Density-matrix conditions for the Petersen graph in the Hubbard model

The 10 sites have one orbital each, and the 15 bonds are 1–2–3–4–5, 1–5, 1–6, 2–7, 3–8, 4–9, 5–10, 6–8, 6–9, 7–9, 7–10 and 8–10. The Hamiltonian is H = −t Σ hᵢⱼ + U Σ nᵢ↑nᵢ↓, where hᵢⱼ = Σσ (c†ᵢσ cⱼσ + h.c.) hops along a bond. Here t = 1 and U = 12, so energies are in units of t.

We bound E₀, the lowest energy of this finite lattice model with 10 electrons and any spin, by minimizing ⟨H⟩ under conditions that every two-electron density matrix obeys. The dual solutions are verified in interval arithmetic.

Bounds are rounded outwards (lower ones down, upper ones up, after a tiny safety margin that can shift even round values). Gaps, gains and their percentages come from the printed numbers.

The one-electron levels are −3, −1 (five times) and 2 (four times), so 10 free electrons leave an open shell, with eight in the five orbitals at −1. The best determinant found, with Sᶻ = 1, gives E₀ ≤ −1.992 and a Lanczos vector of spin 0 over 63,504 determinants gives E₀ ≤ −2.642, a correlation energy of 0.650.

Averaged over spin rotations and the 120 permutations of the sites that preserve H, the one- and two-electron density matrices have 47 distinct entries, which fix ⟨H⟩ and are tied by ⟨Σnᵢ⟩ = 10 and ⟨c†c(Σnᵢ − 10)⟩ = 0. Condition D asks for ⟨A†A⟩ ≥ 0 for every combination A of products cc, which gives blocks of 55 singlet and 45 triplet pairs. Alone, it lets all 45 electron pairs take the ground state of two electrons with the one-body terms divided by 9. That energy is at least −0.6097 for a singlet and −0.4445 for a triplet, so E₀ ≥ 45×(−0.6097) = −27.4365. This puts 8.93 electrons in one orbital.

Q does the same for c†c†, and G for c†c less a constant, with 100 charge and 100 spin operators. T1 and T2 ask for ⟨A†A + AA†⟩ ≥ 0 with A made of ccc or of c†cc, in which three-electron terms cancel; T2 has 1000 spin-½ and 450 spin-3/2 operators. Symmetry splits the blocks further.

conditions | largest block | seconds | E₀ ≥ | gap/correlation energy
DQ | 19 | 0.1 | −7.202 | 702%
DG | 28 | 0.2 | −4.068 | 219%
DQG | 28 | 0.2 | −3.960 | 203%
DQG + T1 | 84 | 0.8 | −3.400 | 117%
DQG + T2 terms within a bond | 31 | 0.3 | −3.959 | 203%
DQG + T2 terms on any two sites | 76 | 0.4 | −3.297 | 101%
DQG + T1 + T2 | 256 | 12 | −3.141 | 77%

The optima found violate the missing conditions by these lowest eigenvalues, for A with a unit vector of coefficients over distinct products of spin orbitals.

optimum | Q (singlet, triplet) | G (charge, spin) | T1 (spin ½, 3/2) | T2 (spin ½, 3/2)
D | −3.6, −3.6 | −4.0, −36 | −3.7, −3.7 | −36, −36
DQ | imposed | −0.78, −1.1 | −0.18, −0.14 | −1.1, −1.1
DG | −0.14, ≥ 0 | imposed | −0.23, −0.099 | −0.29, −0.14
DQG | imposed | imposed | −0.12, −0.041 | −0.18, −0.15
DQG + T1 | imposed | imposed | imposed | −0.045, −0.043

A most violated T2 operator at the DQG optimum has 4%, 45% and 51% of its weight on one, two and three sites. Of the 0.819 that T1 and T2 gain together, T1 alone brings 68% and T2 within bonds 0.1%. Taking one block out of DQG lowers its unrounded bound by 0.329 for G's spin block, 0.163 for G's charge block, 0.108 for Q's singlets, 0.092 for D's singlets and 0.007 for D's triplets, and by under 0.001 for Q's triplets. Some of the uncertified optimal moments compare with the symmetry-averaged trial state's as follows.

moment | DQ | DQG | all five | trial state
⟨n₁↑n₁↓⟩ | 0.024 | 0.026 | 0.025 | 0.021
⟨h₁₂⟩ | 0.671 | 0.472 | 0.409 | 0.346
⟨S₁·S₂⟩ | −0.765 | −0.303 | −0.314 | −0.271
natural occupation 4 | 1.431 | 1.265 | 1.229 | 1.185
natural occupation 5 | 1.431 | 1.265 | 1.229 | 1.185
natural occupation 6 | 1.431 | 1.265 | 1.229 | 1.185
natural occupation 7 | 0.281 | 0.514 | 0.579 | 0.648

As U varies, the first three rungs give these lower bounds.

U | best determinant | trial spin | E₀ ≤ | DQ | DG | DQG | last gap/correlation energy
−4 | −25.574 | 0 | −27.544 | −180.001 | −28.175 | −28.138 | 30%
1 | −11.632 | 0 | −11.760 | −12.448 | −12.083 | −11.896 | 106%
2 | −9.360 | 0 | −9.832 | −11.462 | −10.477 | −10.277 | 94%
4 | −5.762 | 0 | −6.880 | −10.080 | −8.118 | −7.978 | 98%
8 | −2.974 | 0 | −3.876 | −8.338 | −5.473 | −5.345 | 163%
16 | −1.497 | 0 | −1.998 | −6.372 | −3.217 | −3.131 | 226%